Quantum energy of scalar vibrations on a two-dimensional net with coordination 4 at T = 1/2

The infinite net has sites A and B in each cell (r₁,r₂). The bonds are A–B, A–B(0,−1), A–B(1,−1), A–B(1,1) and their translates, where a bare letter means cell 0. Each site has one displacement u, with mass 1 and a pinning energy (1/2)u². Bonds have energy ½κ(u − u′)², with κ = 1 on every bond. With ħ and Boltzmann's constant 1, bound W, the excess of the quantum over the classical mean energy per mode.

Bounds are rounded outwards (lower ones down, upper ones up), and the gaps between them come from the printed numbers.

W is the mean of g = T(y coth y − 1), y = √x, over the eigenvalues x = ω² of D, the matrix of force constants. As a sum of 2Tx/(x + ν²) over Matsubara frequencies ν, g(x) has derivatives of alternating sign. The largest absolute row sum of D is 9, so x ≤ 9, and pinning gives x ≥ 1.

Summing the squares in a row of Dᵏ gives the diagonal of D²ᵏ.
D²: 5² + 4×1² = 29; D⁴: 29² + 4×10² + 12×1² = 1253; D⁶: 185² + 4×82² + 12×15² + 4² + 2×3² + 9×2² + 8×1² = 63899; D⁸: 1253² + 4×640² + 2×166² + 4×164² + 2×163² + 4×162² + 80² + 2×60² + 9×40² + 8×20² + 8×4² + 4×3² + 8×2² + 6×1² = 3560621.

For k = 0, 1, …, the moments mₖ = ⟨xᵏ⟩ begin 1, 5, 29, 185, 1253, 8825, 63899, 472715. The means of (9 − x)xᵏ begin 4, 16, 76, 412, 2452, 15526. Those of (x − 1)xᵏ begin 4, 24, 156, 1068, 7572, 55074, and with both factors 12, 60, 336, 2040.

A Gauss, Radau or Lobatto rule replaces the spectrum by a few weighted nodes with the same moments up to order K, fixing none, one or both ends of x's range as nodes. The others are the roots of a polynomial that is orthogonal under the weight which vanishes at those ends. The rule integrates a Hermite interpolant of g, whose remainder has one sign, so rules with a node at 1 give lower bounds and the others upper bounds.
K = 1: Lobatto gives (1/2) g(1) + (1/2) g(9) ≈ 0.07826 + 0.50373, so W ≥ 0.581.
   Gauss gives g(5), so W ≤ 0.644.
K = 2: Radau gives (1/5) g(1) + (4/5) g(6) ≈ 0.0313 + 0.5945, so W ≥ 0.6258.
   Radau gives (4/5) g(4) + (1/5) g(9) ≈ 0.4299 + 0.2015, so W ≤ 0.6314.
K = 3: Lobatto gives (1/8) g(1) + (3/4) g(5) + (1/8) g(9) ≈ 0.019565 + 0.482904 + 0.125932, so W ≥ 0.62840.
   Gauss, from the roots of x² − 10x + 21, gives (1/2) g(3) + (1/2) g(7) ≈ 0.21100 + 0.41813, so W ≤ 0.62913.
K = 4: Radau, from the roots of x² − 11x + 27, gives (1/17) g(1) + 0.535847 g((11 − √13)/2) + 0.405329 g((11 + √13)/2) ≈ 0.009207 + 0.269746 + 0.349955, so W ≥ 0.628908.
   Radau, from the roots of x² − 9x + 17, gives 0.40533 g((9 − √13)/2) + 0.535847 g((9 + √13)/2) + (1/17) g(9) ≈ 0.156079 + 0.413642 + 0.059262, so W ≤ 0.628983.
K = 5: Lobatto, from the roots of x² − 10x + 22, gives (1/26) g(1) + 0.46154 g(5 − √3) + 0.461538 g(5 + √3) + (1/26) g(9) ≈ 0.006020 + 0.209471 + 0.374704 + 0.038748, so W ≥ 0.628943.
   Gauss, from the roots of x³ − 15x² + 68x − 90, gives 0.2857143 g(5 − √7) + (3/7) g(5) + 0.2857143 g(5 + √7) ≈ 0.097707 + 0.275945 + 0.255302, so W ≤ 0.628954.

Gaps are relative to the last row's midpoint, W ≈ 0.629.
K | W ≥ | W ≤ | gap/W
6 | 0.6289470 | 0.6289484 | 0.00022%
7 | 0.62894759 | 0.62894778 | 3.0×10⁻⁵%
These rules and 20 exact moments took 0.04 s. The Wigner–Kirkwood series begins 5/6 − 29/90 + 37/189 − 179/1350 ≈ 0.5743. At K = 6, knowing only x ≤ 18 gives W ≤ 0.6289503, and having no ceiling W ≤ 0.6289531, which multiply the gap by 2.4 and 4.4. A floor of 0 in place of 1 gives W ≥ 0.6289461, which multiplies it by 1.6.

The derivatives of √x and ln x alternate too, so the K = 7 rules put the zero-point energy per mode at 1.093071 ≤ ⟨ω⟩/2 ≤ 1.093150. Applied to T ln(2 sinh y), which includes the classical T ln(ω/T), they give the whole free energy per mode, 1.08289 ≤ f ≤ 1.08310.